Moment hierarchy for the mixed-spin (1, 1/2) Heisenberg model on the martini lattice with centred triangles, J = (1, 1, 1)

Spins 1 (A sites) and 1/2 (B and C sites) sit on the infinite martini lattice with centred triangles. Its 2D cell has five sites (A1 to A3, B, C), and B(0,−1) is B shifted by (0,−1) cells. Each cell's nine bonds form three symmetry classes:
class 1, J₁ = 1: A1–A2, A1–A3, A2–A3 (making triangles)
class 2, J₂ = 1: A1–B(0,−1), A2–B, A3–B(−1,0) (making three-arm stars)
class 3, J₃ = 1: A1–C, A2–C, A3–C (spokes, making three-arm stars)
H = Σ J Sᵢ·Sⱼ counts each bond once, with ħ = 1. Bound the ground-state energy per site, e.

Bounds and proved ranges are rounded outwards (lower ends down, upper ends up). Gaps and percentages come from the printed numbers.

Let c₁, c₂, c₃ be the means of ⟨S·S⟩ over each class. Then e = 0.6 c₁ + 0.6 c₂ + 0.6 c₃. Adding angular momenta shows 3c₂ ≥ −2 on a three-arm star (B, A2, A1(0,1), A3(1,0)) and 3c₁ + 3c₃ ≥ −3 on a tetrahedron (C, A1, A2, A3). Multiplying by 0.2 and 0.2 and summing gives e ≥ −1.0000.

Any state bounds e from above. These repeat a unit along the given cell vectors, perhaps with commuting or disjoint gates on top, so that interval arithmetic can evaluate them on the infinite lattice.
optimized unit | repeated by | e ≤
15 unentangled spins | (1,1) (1,−2) | −0.625 + 10⁻⁶
15 spins with 27 commuting gates exp(−iθSᶻSᶻ), one a bond, in local axes | (1,1) (1,−2) | −0.8463
two 10-site clusters | (2,−2) (1,1) | −0.8553
one 10-site and one 5-site cluster joined by three 3-site gates | (1,1) (1,−2) | −0.8999

The matrix ⟨P†Q⟩ over any list of operators is positive semidefinite in every state. A ground state averaged over symmetries keeps its energy, so entries can be equated under translations and 6 point operations, and many vanish or coincide by spin symmetries and time reversal. Optimizing over the remaining entries, or moments, is a semidefinite program, whose dual certificate is verified in interval arithmetic. Lists are centred on A1, B and C, with 1 included, and reach is the sum of an operator's sites' distances from the centre, in bonds. For example, with A1, A2, B(0,−1) as sites 0 to 2, the matrix's real part, summed over components, includes
P \ Q | S₀ | S₁ | S₂ | iS₀×S₁ | iS₀×S₂
S₀ | 2 | c₁ | c₂ | −c₁ | −c₂
S₁ | c₁ | 2 | ⟨S₁·S₂⟩ | c₁ | 0
S₂ | c₂ | ⟨S₁·S₂⟩ | 3/4 | 0 | c₂
iS₀×S₁ | −c₁ | c₁ | 0 | 4 − c₁ − ⟨(S₀·S₁)²⟩ | 2⟨S₁·S₂⟩ − Re⟨(S₀·S₁)(S₀·S₂)⟩
iS₀×S₂ | −c₂ | 0 | c₂ | 2⟨S₁·S₂⟩ − Re⟨(S₀·S₁)(S₀·S₂)⟩ | 1 − (1/2)c₂

rung | operators added (how many at each centre) | moments | e ≥ | relative gap to −0.8999 | uncertified c₁, c₂, c₃ | seconds
1 | Sᵢ to reach 1 (5+4+4) | 6 | −1.4099 | 57% | −0.875, −1.225, −0.250 | <0.1
2 | Sᵢ to reach 5 (46+55+40) | 89 | −1.4099 | 57% | −0.875, −1.225, −0.250 | <0.1
3 | Sᵢ·Sⱼ on bonds to reach 8 (57+42+51) | 233 | −1.1523 | 28% | −0.875, −0.795, −0.250 | 0.2
4 | Sᵢ×Sⱼ on bonds to reach 8 (57+42+51) | 504 | −0.9954 | 11% | −0.747, −0.638, −0.273 | 0.6
5 | rank-2 SᵢSⱼ on bonds to reach 8 (57+42+51) | 504 | −0.9954 | 11% | −0.747, −0.638, −0.273 | 0.9
6 | products of spins two steps apart to reach 3 (33+36+27) | 923 | −0.9843 | 9.4% | −0.768, −0.607, −0.266 | 2
7 | three-spin products to reach 3 (44+48+28) | 1383 | −0.9675 | 7.5% | −0.745, −0.607, −0.260 | 3
8 | Sᵢ·Sⱼ on bonds to reach 12 (110+108+81); Sᵢ×Sⱼ on bonds to reach 10 (70+93+63); rank-2 SᵢSⱼ on bonds to reach 10 (70+93+63); products of spins two steps apart to reach 7 (156+144+108); three-spin products to reach 6 (104+120+76) | 4386 | −0.9635 | 7.1% | −0.745, −0.600, −0.261 | 39
Rank 2 is the symmetric traceless part of the tensor product, and pairs two steps apart get all three products. Three-spin products live on connected triples, as Sᵢ(Sⱼ·Sₖ) and Sᵢ·(Sⱼ×Sₖ). The levels of a tetrahedron require 3c₁ + 3c₃ ≥ −3, but rungs 1, 2, 3, 4, 5, 6, 7 and 8 have −3.375, −3.375, −3.375, −3.060, −3.060, −3.102, −3.015 and −3.018. Here and below, a list inherits the bound of any list that it contains, where that is higher than its own solve gave.

Starting from rung 7's −0.9675, each group of operators is either dropped or extended by one shell, and the extensions' gains were used to choose rung 8:
operators | e ≥ if dropped | next reach (how many) | moments | e ≥ if extended
Sᵢ | −0.9789 | 6 (69+67+55) | 1607 | −0.9674
Sᵢ·Sⱼ on bonds | −0.9689 | 9 (69+72+63) | 1484 | −0.9672
Sᵢ×Sⱼ on bonds | −0.9838 | 9 (69+72+63) | 1584 | −0.9671
rank-2 SᵢSⱼ on bonds | −0.9675 | 9 (69+72+63) | 1685 | −0.9675
products of spins two steps apart | −0.9696 | 4 (66+54+45) | 1691 | −0.9658
three-spin products | −0.9843 | 4 (60+48+52) | 1479 | −0.9669
Dropping three-spin products costs most, 0.0168 or 25% of that rung's gap. Of the extensions that were run, that of products of spins two steps apart gains most, 0.0017 or 2.5% of that rung's gap. Adding Sᵢ·Sⱼ on bonds gained 0.2576 at first, but only 0.0014 of that is lost by dropping them now.

Rung 8 raises the −1.0000 worked out above to −0.9635, with a separate certificate that isn't printed. So −0.9635 ≤ e ≤ −0.8999, which is 0.2749 to 0.3385 below the unentangled state's −0.625. Diagonalizing 10 sites with periods (1,0) (1,−2) gives an uncertified −0.9499. Minimizing and maximizing a mean under rung 7 and e ≤ −0.8999 bounds it too.
symmetry-averaged mean | rung 8, uncertified | best trial state | proved range
c₁ | −0.745 | −0.649 | −0.915 to −0.476
c₂ | −0.600 | −0.575 | −0.663 to −0.416
c₃ | −0.261 | −0.277 | −0.383 to −0.020
S·S on A1–A2(0,−1) (2 steps) | 0.619 | not run | −0.060 to 0.974
S·S on A1–B (2 steps) | 0.178 | not run | −0.005 to 0.274
S·S on A1–C(0,−1) (3 steps) | −0.105 | not run | −0.550 to 0.443
S·S on A1–A2(−1,0) (3 steps) | −0.253 | not run | not run
S·S on A1–A1(1,0) (4 steps) | −0.150 | not run | not run

At other values of J₂, rung 7 and a state with commuting gates, its repeating unit and angles chosen afresh for each row, give these bounds, beside the rung's uncertified means:
J₂ | e ≥ | e ≤ | relative gap | c₁ | c₂ | c₃ | S·S on A1–A2(0,−1)
0.25 | −0.7130 | −0.5994 | 19% | −0.82 | −0.46 | −0.25 | 0.28
0.5 | −0.7909 | −0.6757 | 17% | −0.78 | −0.56 | −0.26 | 0.49
0.75 | −0.8775 | −0.7605 | 15% | −0.76 | −0.59 | −0.26 | 0.59
1.25 | −1.0593 | −0.9345 | 13% | −0.73 | −0.62 | −0.26 | 0.71
1.5 | −1.1523 | −1.0243 | 12% | −0.72 | −0.62 | −0.26 | 0.74
2 | −1.3408 | −1.2100 | 11% | −0.71 | −0.63 | −0.26 | 0.79